Frustrated O(5) quantum rotors on the hyperkagome lattice

Each site of the infinite hyperkagome lattice (corner-sharing triangles in three dimensions) has a unit vector n with 5 components, whose squared angular momentum L² has levels l(l + 3). A site has 4 neighbours.
H = ½ Σ L_i² + 40 Σ_⟨ij⟩ n_i·n_j.
Bound the ground-state energy per site, e.

Bounds are rounded outwards (lower ones down, upper ones up). Gaps come from the printed bounds.

Write the coupling as −80n·γn, where the matrix γ has −1/4 on bonds. Since (Σ n)² ≥ 0 on each triangle, −1 ≤ γ ≤ 1/2, and dropping L² gives e ≥ −40. Next give each bond the share |γ_ij| of its ends' kinetic energy. Its ground state is rotation invariant, and there it is |γ_ij| times the pendulum L² − 160 cos θ, with cos θ = −n_i·n_j, which is tridiagonal on the zonal harmonics C_l, since cos θ C_l = ((l + 3)C_(l+1) + l C_(l−1))/(2l + 3). Its off-diagonal entries are negative, so putting any positive numbers in place of the C_l bounds it by the least ratio of a row's value to its C_l. Successive ratios C_l/C_(l−1) = 0.792, 0.706, 0.63, 0.563, 0.505, 0.454, 0.413, 0.396, 0.479, 1, 1, … give at least −126.8. The shares add up to ½ per site, so e ≥ −63.400.

Completing a square gives L_i² ≥ div F_i − F_i² for any tangent field F_i. For a matrix B = b(γ), let F_i be the part of (Bn)_i tangent to the sphere, and s = n_i·(Bn)_i. Then L_i² ≥ 4(B_ii − s) + s² − (Bn)_i², and s² − 4s ≥ −4. What is left of H is a quadratic form in unit vectors, which its extreme eigenvalue bounds, so
e ≥ 2 tr b − 2 − ½ max(b² + 160γ),
with the trace taken per site and the maximum over −1 ≤ γ ≤ 1/2. Closed walks give tr γ² = 4/4² = 1/4, tr γ³ = −4/4³ = −1/16, tr γ⁴ = 28/4⁴, tr γ⁵ = −60/4⁵ and tr γ⁶ = 260/4⁶, while tr γ = 0.
b = 6.1 − 9.45γ has tr b = 6.1 and b² + 160γ = 37.21 + 44.71γ + 89.3025γ² ≤ 81.891, so e ≥ −30.746.
b = 8.22 − 11.61γ − 5.32γ² has tr b = 6.89 and b² + 160γ = 67.5684 − 30.8684γ + 47.3313γ² + 123.5304γ³ + 28.3024γ⁴ ≤ 81.178, so e ≥ −28.809.
b = 8.81 − 10.51γ − 8.1γ² − 4.3γ³ has tr b = 7.05375 and b² + 160γ = 77.6161 − 25.1862γ − 32.2619γ² + 94.496γ³ + 155.996γ⁴ + 69.66γ⁵ + 18.49γ⁶ ≤ 80.986, so e ≥ −28.386.
The spherical model's b = √(80.62 − 160γ) has tr b ≥ 7.1761 by Gauss quadrature, so e ≥ −27.958.

From above, independent rotors with |ψ|² = exp(κ cos θ), about axes that sum to zero on each triangle, have ⟨cos θ⟩ = m(κ) = I_(5/2)(κ)/I_(3/2)(κ) and energy ½κm − 40m². At κ = 16, m = 0.87917 and e ≤ −23.884. If |ψ|² is the distribution of the directions of correlated Gaussian vectors, the bound is only −20.880.

The table collects the lower bounds, by the degree of b. Gaps to −23.884 are relative to the best trial state's zero-point energy, −23.884 + 40 = 16.116.
method | e ≥ | gap | seconds
single bonds | −63.400 | 245% | –
degree 1 | −30.746 | 43% | 0.003
degree 2 | −28.809 | 31% | 0.005
degree 3 | −28.386 | 28% | 0.01
degree 5 | −28.051 | 26% | 0.02
degree 8 | −27.945 | 25% | 0.08
square root | −27.958 | 25% | 0.07
So −27.945 ≤ e ≤ −23.884. Second-order perturbation theory gives −(2 × 1600)/20 ≈ −160.000, below the proved floor.

With the coupling scaled, and the better lower bound's gap relative to the size of the upper bound:
factor | e ≥ (bonds) | e ≥ (square root) | e ≤ | state | gap
1/8 | −4.93 | −1.74 | −1.31 | Gaussian | 33%
1/4 | −12.32 | −4.78 | −3.80 | Gaussian | 26%
1/2 | −28.62 | −11.97 | −9.49 | Gaussian | 26%
2 | −136.06 | −62.29 | −56.46 | product | 10%
4 | −285.80 | −134.26 | −125.98 | product | 6.6%
16 | −1210.20 | −586.78 | −570.19 | product | 2.9%